Completing the square for H₈⁷⁺ as a hexagonal bipyramid

Nuclei 1–6 (charge 1) are at height z = 0, 1.5 from the z axis, at azimuths 0°, 60°, …, 300°; nucleus 7 (charge 1) is at (0,0,0.9); nucleus 8 (charge 1) is at (0,0,−0.9). They are held fixed. An electron in ℝ³, at distances r₁, …, r₈ from them, has H = −½Δ − 1/r₁ − … − 1/r₈ in atomic units. We bound its ground energy E from below by an inequality that holds point by point.

Bounds are rounded outwards (lower ones down, upper ones up). Gaps, and the percentages of them closed, come from the printed numbers.

For any real vector field F, ‖∇ψ + Fψ‖² ≥ 0 shows that E is at least the infimum of W = V + ½div F − ½|F|², V being H's potential. With unit vectors uᵢ pointing away from the nuclei, div uᵢ = 2/rᵢ. So F = u₁ + u₂ + u₃ + u₄ + u₅ + u₆ + u₇ + u₈ cancels V exactly, but reaches |F| = 8 far away and proves only E ≥ −32.

The point group D₆h makes the sites within {1–6} and {7,8} equivalent. The distances are
site | to 1 | to 2 | to 3 | to 4 | to 5 | to 6 | to 7 | to 8
1 | 0 | 1.5 | 2.60 | 3 | 2.60 | 1.5 | 1.75 | 1.75
7 | 1.75 | 1.75 | 1.75 | 1.75 | 1.75 | 1.75 | 0 | 1.8

Keep those cusps but let F = Σ fᵢuᵢ weaken with tᵢ = rᵢ/(rᵢ + 1.5). Then V + ½div F = Σ [(fᵢ − Zᵢ)/rᵢ + ½uᵢ·∇fᵢ], Zᵢ being the charges. Tuning the coefficients, and then searching among round ones nearby, gives
f₁ = 1 − 2.4t₁ − 3t₁² + 0.7t₁(t₃+t₅) + 0.2t₁t₄ + 0.6t₁(t₇+t₈),
f₇ = 1 − 0.6t₇ − 0.4t₇² + 1.1t₇(t₁+t₂+t₃+t₄+t₅+t₆) − 0.5t₇t₈,
and the others by symmetry. Far away every t is 1, so Σ fᵢ = 6×(−1.6) + 2×6.1 = 2.6 and W = −3.38. At some nearer points, in floating point, with W from the two rounded columns before it:
point | all tᵢ | all fᵢ | V + ½div F | ½F² | W
centroid | 0.50 0.50 0.50 0.50 0.50 0.50 0.38 0.38 | −0.33 −0.33 −0.33 −0.33 −0.33 −0.33 1.89 1.89 | −5.006 | 0.000 | −5.006
midway 1–2 | 0.33 0.33 0.57 0.64 0.64 0.57 0.51 0.51 | 0.40 0.40 −0.54 −0.94 −0.94 −0.54 2.20 2.20 | −4.281 | 0.618 | −4.899
midway 1–7 | 0.37 0.48 0.58 0.60 0.58 0.48 0.37 0.51 | 0.24 −0.17 −0.64 −0.78 −0.64 −0.17 1.88 2.22 | −4.561 | 0.453 | −5.014
midway 1–3 | 0.46 0.33 0.46 0.57 0.60 0.57 0.44 0.44 | −0.12 0.35 −0.12 −0.63 −0.77 −0.63 2.01 2.01 | −4.939 | 0.127 | −5.066
1.5 beyond 1, seen from the centroid | 0.50 0.63 0.73 0.75 0.73 0.63 0.68 0.68 | 0.04 −0.51 −1.02 −1.14 −1.02 −0.51 3.14 3.14 | −2.074 | 2.215 | −4.289
At a nucleus W stays finite, but can depend on the direction of approach: −4.59 ± 0.18 at 1 and −4.17 ± 0.64 at 7. The lowest value that a search finds is −5.108, at the distances 1.0, 1.6, 2.0, 2.0, 1.6, 1.0, 1.1, 1.1 from the nuclei. Points prove nothing between them, so interval arithmetic covers space, up to symmetry, with about 50000 boxes, and proves W ≥ −5.11 in all of them and beyond. Hence E ≥ −5.11.

W is concave in the coefficients, so tuning them is a convex problem. The proved floors below come from unrounded coefficients, tuned with a penalty on their size and a margin far away to spare boxes; the last column is the optimum without those, on sample points and uncertified. If ten million boxes give no proof, the penalty is raised, and the table counts only the last try. Gaps are measured from the top of −4.95403 ≤ E ≤ −4.95310, which 20 Sturmian shells give in 2.1 s.
terms in fᵢ | coefficients | E ≥ | gap/(−E) | boxes | time | optimum
tᵢ | 2 | −6.88 | 39% | 1000 | 0.3 s | −6.79
up to tᵢ² | 4 | −6.48 | 31% | 10000 | 0.4 s | −6.44
up to tᵢ⁴ | 8 | −5.3 | 7.0% | 20000 | 0.4 s | −5.28
up to tᵢ², tᵢtⱼ | 10 | −5.07 | 2.4% | 100000 | 1.6 s | −5.06
up to tᵢ³, tᵢtⱼ | 12 | −4.995 | 0.85% | 3000000 | 18 s | −4.993
up to tᵢ⁴, tᵢtⱼ, tᵢ²tⱼ, tᵢtⱼ² | 26 | −4.967 | 0.28% | 5000000 | 31 s | −4.958

From the optimum −6.44, two more powers of tᵢ close 78% of the gap, and the products tᵢtⱼ instead close 93%. Leaving out one product and its symmetric partners widens the fourth row's optimal gap by under a fifth for t₁t₂ (1.5 apart), t₁t₃ (2.60 apart), t₁t₄ (3 apart), t₁t₇ (1.75 apart) or t₇t₈ (1.8 apart).